Is there a gap in a qubit chain with the moves 0011 ↔ 1001, 0111 ↔ 1101 and 1011 ↔ 1110?

Each site of an infinite chain has the states |0⟩, |1⟩, and H = Σhᵢ, where hᵢ acts on 4 consecutive sites as P₁ + 2P₂ + 3P₃ + (1/2)P₄, with orthogonal projectors on
P₁: 2|0011⟩ − |1001⟩
P₂: 2|0111⟩ − |1101⟩
P₃: |1011⟩ − |1110⟩
P₄: the span of |0100⟩, |1010⟩, |1100⟩
Bound Δ, the infimum of the positive spectrum over all finite defects and domain walls between zero-energy states.

All bounds are rounded outwards (lower ones down, upper ones up). The percentage width comes from the printed bounds, as does the percentage after “at least”, which is rounded down.

The moves conserve the count N(1). Up to period 3, the repeating patterns on which no term acts are 0 and 1.

Upper bounds. H maps a finite defect in such patterns only to other shapes and positions of it, and any positive level among these is at least Δ (z is the Bloch phase per step, tried at ±1). A search of hundreds of defects for low levels gave these examples:
- …000 11 000… and …000 1001 000… form a closed class, which stays in place. On it 10H = [[13,−4], [−4,12]]. Here the lowest level is (25 − √65)/20 ≤ 0.8469.
- …000 1 000… cannot move. On it H = 1/2.
- …111 0 111… only hops, in steps of 2. On it 10H = 50 − 23z − 23z⁻¹. At z = 1 this is 2/5.

On 5 sites, h₁+h₂ splits the strings on which it acts into connected classes. Those with the lowest nonzero levels are:
00011 01001: [[8,−4], [−4,7]]/10, characteristic polynomial 10x² − 15x + 4, eigenvalues (15 − √65)/20, (15 + √65)/20
00111 01101 10011 11001: [[24,−8,−4,0], [−8,4,0,0], [−4,0,10,−4], [0,0,−4,7]]/10, characteristic polynomial 250x⁴ − 1125x³ + 1365x² − 470x + 32, eigenvalues 0.0898, 0.421, 1.22, 2.77
01011 01110 11010: [[15,−15,0], [−15,31,−8], [0,−8,9]]/10, characteristic polynomial 10x³ − 55x² + 59x − 12, eigenvalues 0.266, 1.09, 4.15
10110 11100: [[3,−3], [−3,4]]/2, characteristic polynomial 4x² − 14x + 3, eigenvalues (7 − √37)/4, (7 + √37)/4
10111 11101: [[31,−23], [−23,19]]/10, characteristic polynomial 5x² − 25x + 3, eigenvalues (25 − √565)/10, (25 + √565)/10

On 7 sites, h₁+h₂+h₃+h₄ has these lowest classes:
0000011 0001001 (and 1 more with this spectrum): [[8,−4], [−4,7]]/10, characteristic polynomial 10x² − 15x + 4, eigenvalues (15 − √65)/20, (15 + √65)/20
0000111 0001101 0010011 0011001 0100101 1000011 1001001: [[24,−8,−4,0,0,0,0], [−8,12,0,0,−4,0,0], [−4,0,15,−4,0,0,0], [0,0,−4,15,0,0,−4], [0,−4,0,0,7,0,0], [0,0,0,0,0,8,−4], [0,0,0,−4,0,−4,9]]/10, eigenvalues 0.359, 0.380, 0.931, 1.10, …
the 9 strings connected to 0010111: eigenvalues 0.371, 0.540, 0.563, 1.14, …
the 12 strings connected to 0011111: eigenvalues 0.239, 0.389, 1.09, 1.29, …
0101111 0111011 0111110 1101011 1101110 1111010: [[31,−23,0,0,0,0], [−23,50,−15,−8,0,0], [0,−15,31,0,−8,0], [0,−8,0,24,−15,0], [0,0,−8,−15,50,−23], [0,0,0,0,−23,24]]/10, eigenvalues 0.369, 1.26, 2.45, 3.06, …
0111111 1101111 1111011 1111110: [[16,−8,0,0], [−8,35,−23,0], [0,−23,34,−15], [0,0,−15,15]]/10, characteristic polynomial 100x⁴ − 1000x³ + 2751x² − 2244x + 144, eigenvalues 0.0700, 1.35, 2.51, 6.07
1011111 1110111 1111101: [[31,−23,0], [−23,50,−23], [0,−23,19]]/10, characteristic polynomial 100x³ − 1000x² + 2031x − 300, eigenvalues 0.160, 2.58, 7.26

A short certificate, checked exactly, is M = 0.19{h₁,h₂} + 0.34{h₂,h₃} + 0.25{h₃,h₄} + 0.13{h₄,h₅} + 0.09{h₅,h₆} + 0.2{h₁,h₃} + 0.3{h₂,h₄} + 0.35{h₃,h₅} + 0.15{h₄,h₆} + 0.35{h₁,h₄} + 0.4{h₂,h₅} + 0.25{h₃,h₆} + 0.45{h₁,h₅} + 0.55{h₂,h₆} + {h₁,h₆} + ΣᵢΣ_P aᵢ(P) g(P) Pᵢ ≥ 0, where h = Σg(P) P:
projector | g | a₁, a₂, a₃, a₄, a₅, a₆ | g − Σa
P₁ | 1 | −0.1, −0.2, 0, 0.4, 0.4, 0.2 | 0.3
P₂ | 2 | 0.14, 0.25, 0.45, 0.35, 0.35, 0.16 | 0.3
P₃ | 3 | 0.15, 0.4, 0.65, 0.7, 0.6, 0.2 | 0.3
P₄ | 1/2 | 0.01, 0.01, 0.01, 0.01, 0.05, 0.11 | 0.3
The anticommutators have total weight 1 at each distance up to 5, as in H², and farther terms commute and have products ≥ 0. So the translates of M add up to at most H² − 0.3H, and Δ ≥ 0.3.

Lower bounds. Let εₘ be the least nonzero level of m consecutive terms with open ends. Terms more than 3 apart commute, so their products are ≥ 0, and ‖h‖ ≤ 3. Squaring the block and adding its translates, as Knabe did, then gives Δ ≥ (mεₘ − 3² × 3)/(m − 3), which no length below makes positive. More flexibly, a semidefinite program makes Σᵢⱼhᵢhⱼ/(m − |i − j|) − γΣhᵢ/m + Y⊗1 − 1⊗Y ≥ 0 on the block, where Y acts on the excited states of m − 1 terms, within each class of strings that they connect. Over all translates Y cancels and only distant products are missing, so H² ≥ γH and Δ ≥ γ.
m | largest matrix | εₘ ≥ | in the class of | unknowns in Y | γ | seconds
4 | 18 | 0.0700 | 0111111 | 132 | 0.0736 | 0.3
5 | 34 | 0.1021 | 10111111 | 466 | 0.399999 | 0.5
6 | 60 | 0.0992 | 011111111 | – | not run | 0.07
7 | 100 | 0.1149 | 1011111111 | – | not run | 0.1
8 | 200 | 0.1132 | 01111111111 | – | not run | 0.3

What mattered at m = 5. Each version of that inequality is limited by a worst block state (uncertified), whose products at distance 0, 1, … add up to about the best γ, in units of its energy. With Y = 0 it has 1, 29, 4, 5, 61% of its energy on successive terms, whereas Y forces equal shares.
version | % of its energy in the leading parts of h | products by distance | γ
Y = 0 | P₃: 50, P₄: 42, P₂: 5, P₁: 3 | 1.840, −0.671, 0.506, −2.588, 0.071 | none
no products beyond distance 3 | P₂: 41, P₃: 28, P₄: 17, P₁: 14 | 1.8905, −0.8261, −0.0566, −0.9342 | 0.0736
full | P₂: 100 | 2.000, ≈0, −1.600, ≈0, ≈0 | 0.399999

So 0.399999 ≤ Δ ≤ 2/5, a width of under 0.001% of the upper bound. The level ε₈ ≤ 0.1133, with <1, 6, 10, 14, 14, 31, 22, 3% of its energy on successive terms, lies at least 71% below Δ: the ends put it inside the bulk gap.